Two-dimensional H₂⁺ at a bond length of 0.4: finding a lower bound with a short, complete proof

An electron moves in the xz plane around two fixed nuclei on the z axis: A, of charge 1, at z = −0.2, and B, of charge 1, at z = 0.2. Its distances are a from A and b from B. E is the ground-state energy. In atomic units, without the constant Coulomb energy between A and B,
  H = −∇²/2 + V, with V = −1/a − 1/b.
A large variational calculation gives E ≈ −5.25365 (computed), and the continuum starts at 0. The task is to prove a lower bound without a basis set.

Use the elliptic coordinates λ = 5(a + b)/2 and μ = 5(a − b)/2, and let p = λ² − μ², so that λ ≥ 1, −1 ≤ μ ≤ 1 and V = −10λ/p. The lowest state is unique and has no nodes, so it is a function of λ and μ that is even in μ. With Δ = ∇²,
  |∇λ|² = 25(λ² − 1)/p, |∇μ|² = 25(1 − μ²)/p, ∇λ·∇μ = 0, Δλ = 25λ/p, Δμ = −25μ/p.

The local energy of φ = exp(−S) is
  W = Hφ/φ = V + ΔS/2 − |∇S|²/2.
For any state ψ of this form, integration by parts gives ⟨ψ|H − W|ψ⟩ = ∫|∇ψ − ψ∇φ/φ|²/2 ≥ 0, so E ≥ inf W (Barta's inequality). Here S must be finite inside the region. It may have cusps, but no kink across a line, which would add a delta function to W. To be checked by hand, the proof must be short, so allow at most 15 terms in the numerator of W minus a constant, as one fraction in λ and μ. Limits are for ε → 0⁺. Proved bounds are rounded outwards.

A beam search adds simple terms to S one at a time, within that limit, with constants sized from the variational calculation. At each step it keeps up to three forms of S, judged by their gap to the computed E and the length of the numerator, and in all it tries about 55. The steps below retrace the winning form, and show in hindsight that all but the last fall short of the final bound. Each new term is compared with others that are picked afterwards, from those that do clearly worse, or from the best few of those that are too long for the search.

Start with S = αλ, for which
  W = −25α²(λ² − 1)/(2p) + 5(5α − 4)λ/(2p).
A search over simple configurations finds a few that bound inf W from above.
  At λ = 1 + ε, μ = 1 (at B), εW tends to C₁ = 25α/4 − 5, which must not be negative.
  At λ = 2, μ = 1 (on the axis, 0.20 from B), W is W₁ = −25α²/2 + 25α/3 − 20/3.
So inf W ≤ W₁ + C₁ = −25α²/2 + 175α/12 − 35/3 = −2135/288 − 25(12α − 7)²/288. Whatever the coefficients, that is at most −7.4.

Some candidates for a term βf, with all the coefficients optimized (computed):
  f | terms in the numerator | best β | inf W
  μ²/(1 + μ²) | 16 | −0.21 | −6.58
  μ⁶ | 8 | −0.022 | −6.78
  1/(3 + μ) + 1/(3 − μ) | 16 | −1.2 | −5.63
  μ² | 5 | −0.11 | −5.44
  ln(1 + μ²) | 10 | −0.16 | −5.95
The winning form has f = μ², for which Δf = 50(1 − 2μ²)/p, so that S = αλ + βμ² and
  W = 25β(1 − μ²)/p − 25α²(λ² − 1)/(2p) + 5(5α − 4)λ/(2p) − 25βμ²/p − 50β²μ²(1 − μ²)/p.
A search over simple configurations finds a few that bound inf W from above.
  At λ = 1.5, μ = 2/3 (0.17 from B), W is W₁ = −225α²/26 − 800β²/117 + 135α/13 + 20β/13 − 108/13.
  At λ = 1.5, μ = 1 (on the axis, 0.10 from B), W is W₂ = −25α²/2 + 15α − 20β − 12.
So inf W ≤ 5W₁/6 + W₂/6 = −725α²/78 − 2000β²/351 + 145α/13 − 80β/39 − 116/13 = −701/130 − 29(5α − 3)²/78 − 4(50β + 9)²/1755. Whatever the coefficients, that is at most −5.39.

Some candidates for a term γf, with all the coefficients optimized (computed):
  f | terms in the numerator | best γ | inf W
  ln(1 + μ²) | 11 | −0.012 | −5.409
  λμ² | 9 | no gain (meaning under about 1% of what is left to gain)
  1/(3 + μ) + 1/(3 − μ) | 17 | 0.29 | −5.403
  ln(λ) | 7 | −0.033 | −5.324
  1/λ² | 10 | 0.0085 | −5.368
  λ² | 7 | no gain
Another candidate within the limit, λ/(1 + λ), does better at this step. But the winning form has f = ln(λ), for which Δf = 25/(λ²p), so that S = αλ + βμ² + γ ln(λ) and
  W = −25γ(λ² − 1)/(2λ²p) + 25β(1 − μ²)/p + 25γ/(2p) + 5(5α − 4)λ/(2p) − 25βμ²/p − 50β²μ²(1 − μ²)/p − 25(γ/λ + α)²(λ² − 1)/(2p).
A search over simple configurations finds a few that bound inf W from above.
  At λ = 1, μ = 0.75 (between A and B, 0.050 from B), W is W₁ = −225β²/8 + 200α/7 − 50β/7 + 200γ/7 − 160/7.
  At λ = 2, μ = 0.75 (0.25 from B), W is W₂ = −120α²/11 − 120αγ/11 − 315β²/88 − 30γ²/11 + 80α/11 − 10β/11 + 10γ/11 − 64/11.
So inf W ≤ 21W₁/131 + 110W₂/131 = −1200α²/131 − 1200αγ/131 − 7875β²/1048 − 300γ²/131 + 1400α/131 − 250β/131 + 700γ/131 − 1120/131 = −43835/8253 − 25(12α + 6γ − 7)²/393 − 125(63β + 8)²/66024. Whatever the coefficients, that is at most −5.311.

Some candidates for a term δf, with all the coefficients optimized (computed):
  f | terms in the numerator | best δ | inf W
  μ⁴ | 9 | 0.0028 | −5.282
  1/λ | 9 | −0.022 | −5.302
  μ²/(1 + μ²) | 27 | −0.0077 | −5.296
  μ⁶ | 11 | 0.0014 | −5.295
The winning form has f = μ⁴, for which Δf = 100(3μ² − 4μ⁴)/p, so that S = αλ + βμ² + γ ln(λ) + δμ⁴.
The optimum has α ≈ 0.628, β ≈ −0.108, γ ≈ −0.0335 and δ ≈ 0.00277. To leave room to round the coefficients, aim for E ≥ −5.285. No short proof of that is found, nor of E ≥ −5.29, so settle for E ≥ −5.3.

Round the coefficients to fractions one at a time, optimizing the rest again. Repeat with larger denominators, and keep the shortest proof found. With S = 0.629λ − 0.109μ² − 0.034 ln(λ) + 0.003μ⁴,
  p(V + 5.3) = 5.3λ² − 10λ − 5.3μ²
  pΔS/2 = 7.8625λ − 0.425/λ² − 2.725 + 5.9μ² − 0.6μ⁴
  p|∇S|²/2 = 12.5(0.629 − 0.034/λ)²(λ² − 1) + 12.5(1 − μ²)(0.012μ³ − 0.218μ)²
The variables separate, as p(W + 5.3) = F + G with
  F = −0.425/λ² − 2.1375λ + 5.3λ² − 12.5(0.629 − 0.034/λ)²(λ² − 1)
  G = −2.725 + 0.00595μ² + 0.05945μ⁴ − 0.0672μ⁶ + 0.0018μ⁸
Numerically, F is lowest near λ = 1.00, at 2.738, and G near μ = 0.00, at −2.725. As p > 0, it is enough to prove F ≥ 2.73 and G ≥ −2.73.
Clearing the denominators of F,
  N = 80000λ²(F − 2.73) = −32844 − 42772λ + 176085λ² − 128228λ³ + 28359λ⁴
Put λ = 1 + v, with v ≥ 0. Then
  N = 600 + 38150v − 38445v² − 14792v³ + 28359v⁴
Rounding each coefficient down gives N ≥ 200Q, where
  Q = 3 + 190v − 195v² − 75v³ + 140v⁴
    Its terms come closest to cancelling near v = 1, so try simple squares, including some that are small there, and choose among them by linear programming:
    = 5v(1 − v)²(31 + 23v) + 3 + 35v + 25v⁴
Clearing the denominators of G,
  M = 20000(2.73 + G) = 100 + 119μ² + 1189μ⁴ − 1344μ⁶ + 36μ⁸
Using the symmetry, take 0 ≤ μ ≤ 1. Then rounding each coefficient down gives M ≥ R, where
  R = 100 + 119μ² + 1180μ⁴ − 1350μ⁶ + 36μ⁸ = (1 − μ²)(51 + 170μ² + 1350μ⁴) + 49 + 36μ⁸
In the final forms, every term is a product of squares and of factors that are nonnegative in the allowed ranges, so W ≥ −5.3 everywhere, and E ≥ −5.3.